4 spin-polarized fermions with Coulomb and linear forces in 3D

In the 3D continuum (ħ = 1), 4 spin-polarized fermions have H = Σ pᵢ²/2 + Σ (−1/rᵢⱼ + rᵢⱼ/10), with 6 pairs. Bound the lowest energy E at zero total momentum.

Final and intermediate bounds are rounded outwards (lower ones down, upper ones up), with their coefficients rounded in the safe direction. Gaps come from the printed numbers.

1. Hall and Post's identity. At zero total momentum Σ pᵢ² = Σ (pᵢ − pⱼ)²/4, so H is 1/2 of a sum over pairs of h = −∇² − 2/r + r/5. All 6 pairs are odd in r.

2. A Coulomb envelope. Positive powers of r are convex in 1/r, so they lie above their tangents, and −∇² − g/r ≥ −g²/(2ℓ + 2)² at angular momentum ℓ.
Touching at r = 2.5, h ≥ −∇² + 1 − 3.25/r ≥ 1 − 3.25²/16 ≥ 0.3398 for odd pairs.
So E ≥ 3·0.3398 ≥ 1.019.

3. Local energies. If φu > 0 and Q = r(h − ε)(φu)/φ ≥ 0, then h ≥ ε at that angular momentum, by Barta's inequality. The polynomial u is the series solution of Q = 0, cut off and rounded down.
Odd pairs are lowest at ℓ = 1.
ε = 0.38, φ = r·exp(−r): Q = −ru″ − (4 − 2r)u′ + (2 − 1.38r + 0.2r²)u.
Then u = 1 + 0.5r gives Q ≥ 0.62r − 0.49r² + 0.1r³ ≥ 0, as 0.49² ≤ 4·0.62·0.1.
ε = 0.41, φ = r·exp(−1.2r): Q = −ru″ − (4 − 2.4r)u′ + (2.8 − 1.85r + 0.2r²)u.
Then u = 1 + 0.7r + 0.179r² gives Q ≥ 0.2654r² − 0.1912r³ + 0.0358r⁴ ≥ 0, as 0.1912² ≤ 4·0.2654·0.0358.
ε = 0.426, φ = r·exp(−1.4r): Q = −ru″ − (4 − 2.8r)u′ + (3.6 − 2.386r + 0.2r²)u.
Then u = 1 + 0.9r + 0.337r² + 0.0640r³ gives Q ≥ 0.004r + 0.001r² + 0.1439r³ − 0.08531r⁴ + 0.0128r⁵ ≥ 0, as 0.08531² ≤ 4·0.1439·0.0128.
ε = 0.434, φ = r·exp(−1.5r): Q = −ru″ − (4 − 3r)u′ + (4 − 2.684r + 0.2r²)u.
Then u = 1 + r + 0.4316r² + 0.1017r³ + 0.01298r⁴ gives Q ≥ 0.0014r² + 0.0002456r³ + 0.021037r⁴ − 0.014499r⁵ + 0.002596r⁶ ≥ 0, as 0.014499² ≤ 4·0.021037·0.002596.
The first polynomial gives E ≥ 3·0.38 = 1.14, and the last E ≥ 3·0.434 = 1.302.

4. A trial state. Fill the unit oscillator's orbitals, labelled by Cartesian quanta: (0,0,0) (1,0,0) (0,1,0) (0,0,1) for all spins parallel. The pair distribution follows from the form factors ⟨a|e^(ik·r)|b⟩, quoted without e^(−x/2), where x = k²/2. Each mode contributes the Laguerre polynomial Lₙ(y) on the diagonal, and the squared modulus (m!/n!)y^(n−m)[Lₘ^(n−m)(y)]² between m < n quanta, with y half the square of that component of k. The squared form factors between different orbitals average to x/3 for (0,0,0)(1,0,0), (0,0,0)(0,1,0), (0,0,0)(0,0,1); x²/15 for (1,0,0)(0,1,0), (1,0,0)(0,0,1), (0,1,0)(0,0,1).
Averaged over directions, the square of the diagonal form factors' sum is 16 − 8x + x².
Exchange removes the sum of all squared moduli, 4 + x².
Halving the rest, Σ⟨e^(ik·rᵢⱼ)⟩ = (6 − 4x)e^(−x). By Fourier transformation, xʲe^(−x) adds to ⟨rˢ⟩ the Gaussian's value times (−s/2)(1 − s/2)…(j − 1 − s/2).
In Σ⟨1/rᵢⱼ⟩ the powers of x count as 1, 1/2 times √(2/π), which gives (6 − 2)·√(2/π) ≥ 3.1915.
In Σ⟨rᵢⱼ⟩ the powers of x count as 1, −1/2 times 2√(2/π), which gives (6 + 2)·2√(2/π) ≤ 12.767.
No particle can lose a quantum, so the centre of mass is in its ground state, and the relative motion has the oscillator energy 3 + 9/2 = 15/2, half of it kinetic.

5. The upper bound. Stretching that state by t gives ⟨H⟩ ≤ 15/(4t²) − 3.1915/t + 1.2767t. At t = 1.35, E ≤ 1.418.

Result: 1.302 ≤ E ≤ 1.418. Relative to the trial state's kinetic energy, (15/4)/1.35² ≈ 2.06, the gaps are 19.4% (Coulomb envelope), 13.5% (first polynomial) and 5.6% (last polynomial). The pair's numerical solution, which guided each ε, would give 1.332 (uncertified).

Second case. 4 spin-polarized fermions have H = Σ pᵢ²/2 + Σ (−1/rᵢⱼ + rᵢⱼ/4), with 6 pairs.

1. Hall and Post's identity. At zero total momentum Σ pᵢ² = Σ (pᵢ − pⱼ)²/4, so H is 1/2 of a sum over pairs of h = −∇² − 2/r + r/2. All 6 pairs are odd in r.

2. A Coulomb envelope.
Touching at r = 2, h ≥ −∇² + 2 − 4/r ≥ 2 − 4²/16 = 1 for odd pairs.
So E ≥ 3.

3. Local energies.
Odd pairs are lowest at ℓ = 1.
ε = 1.07, φ = r·exp(−1.3r): Q = −ru″ − (4 − 2.6r)u′ + (3.2 − 2.76r + 0.5r²)u.
Then u = 1 + 0.8r gives Q ≥ 1.88r − 1.71r² + 0.4r³ ≥ 0, as 1.71² ≤ 4·1.88·0.4.
ε = 1.12, φ = r·exp(−1.5r): Q = −ru″ − (4 − 3r)u′ + (4 − 3.37r + 0.5r²)u.
Then u = 1 + r + 0.36r² gives Q ≥ 0.03r + 0.73r² − 0.714r³ + 0.18r⁴ ≥ 0, as 0.714² ≤ 4·0.73·0.18.
ε = 1.16, φ = r·exp(−1.8r): Q = −ru″ − (4 − 3.6r)u′ + (5.2 − 4.4r + 0.5r²)u.
Then u = 1 + 1.3r + 0.704r² + 0.194r³ gives Q ≥ 0.0176r² + 0.6564r³ − 0.5016r⁴ + 0.097r⁵ ≥ 0, as 0.5016² ≤ 4·0.6564·0.097.
ε = 1.179, φ = r·exp(−2r): Q = −ru″ − (4 − 4r)u′ + (6 − 5.179r + 0.5r²)u.
Then u = 1 + 1.5r + 0.982r² + 0.359r³ + 0.0759r⁴ gives Q ≥ 0.001r + 0.0175r² + 0.001022r³ + 0.3015r⁴ − 0.2136r⁵ + 0.03795r⁶ ≥ 0, as 0.2136² ≤ 4·0.3015·0.03795.
The first polynomial gives E ≥ 3·1.07 = 3.21, and the last E ≥ 3·1.179 = 3.537.

4. A trial state. As in the last case.

5. The upper bound. Stretching that state by t gives ⟨H⟩ ≤ 15/(4t²) − 3.1915/t + 3.1918t. At t = 1.08, E ≤ 3.708.

Result: 3.537 ≤ E ≤ 3.708. Relative to the trial state's kinetic energy, (15/4)/1.08² ≈ 3.22, the gaps are 22.0% (Coulomb envelope), 15.5% (first polynomial) and 5.3% (last polynomial). The pair's numerical solution would give 3.609 (uncertified).

Third case. 4 spin-polarized fermions have H = Σ pᵢ²/2 + Σ (−1/rᵢⱼ + rᵢⱼ), with 6 pairs.

1. Hall and Post's identity. At zero total momentum Σ pᵢ² = Σ (pᵢ − pⱼ)²/4, so H is 1/2 of a sum over pairs of h = −∇² − 2/r + 2r. All 6 pairs are odd in r.

2. A Coulomb envelope.
Touching at r = 1.4, h ≥ −∇² + 5.6 − 5.92/r ≥ 5.6 − 5.92²/16 = 3.4096 for odd pairs.
So E ≥ 3·3.4096 ≥ 10.228.

3. Local energies.
Odd pairs are lowest at ℓ = 1.
ε = 3.6, φ = r·exp(−2r): Q = −ru″ − (4 − 4r)u′ + (6 − 7.6r + 2r²)u.
Then u = 1 + 1.5r gives Q ≥ 7.4r − 9.4r² + 3r³ ≥ 0, as 9.4² ≤ 4·7.4·3.
ε = 3.71, φ = r·exp(−2.3r): Q = −ru″ − (4 − 4.6r)u′ + (7.2 − 9r + 2r²)u.
Then u = 1 + 1.8r + 1.2r² gives Q ≥ 0.24r + 5.48r² − 7.2r³ + 2.4r⁴ ≥ 0, as 7.2² ≤ 4·5.48·2.4.
ε = 3.84, φ = r·exp(−2.7r): Q = −ru″ − (4 − 5.4r)u′ + (8.8 − 11.13r + 2r²)u.
Then u = 1 + 2.2r + 2.011r² + 0.9405r³ gives Q ≥ 0.0006r² + 5.5300r³ − 6.4458r⁴ + 1.881r⁵ ≥ 0, as 6.4458² ≤ 4·5.5300·1.881.
ε = 3.924, φ = r·exp(−3.5r): Q = −ru″ − (4 − 7r)u′ + (12 − 16.174r + 2r²)u.
Then u = 1 + 3r + 4.082r² + 3.311r³ + 1.758r⁴ + 0.6232r⁵ + 0.1384r⁶ gives Q ≥ 0.006r + 0.012r² + 0.016732r³ + 0.003886r⁴ + 0.004908r⁵ + 0.90996r⁶ − 0.99209r⁷ + 0.2768r⁸ ≥ 0, as 0.99209² ≤ 4·0.90996·0.2768.
The first polynomial gives E ≥ 3·3.6 = 10.8, and the last E ≥ 3·3.924 = 11.772.

4. A trial state. As in the last case.

5. The upper bound. Stretching that state by t gives ⟨H⟩ ≤ 15/(4t²) − 3.1915/t + 12.767t. At t = 0.74, E ≤ 11.983.

Result: 11.772 ≤ E ≤ 11.983. Relative to the trial state's kinetic energy, (15/4)/0.74² ≈ 6.85, the gaps are 25.6% (Coulomb envelope), 17.3% (first polynomial) and 3.1% (last polynomial). The pair's numerical solution would give 11.845 (uncertified).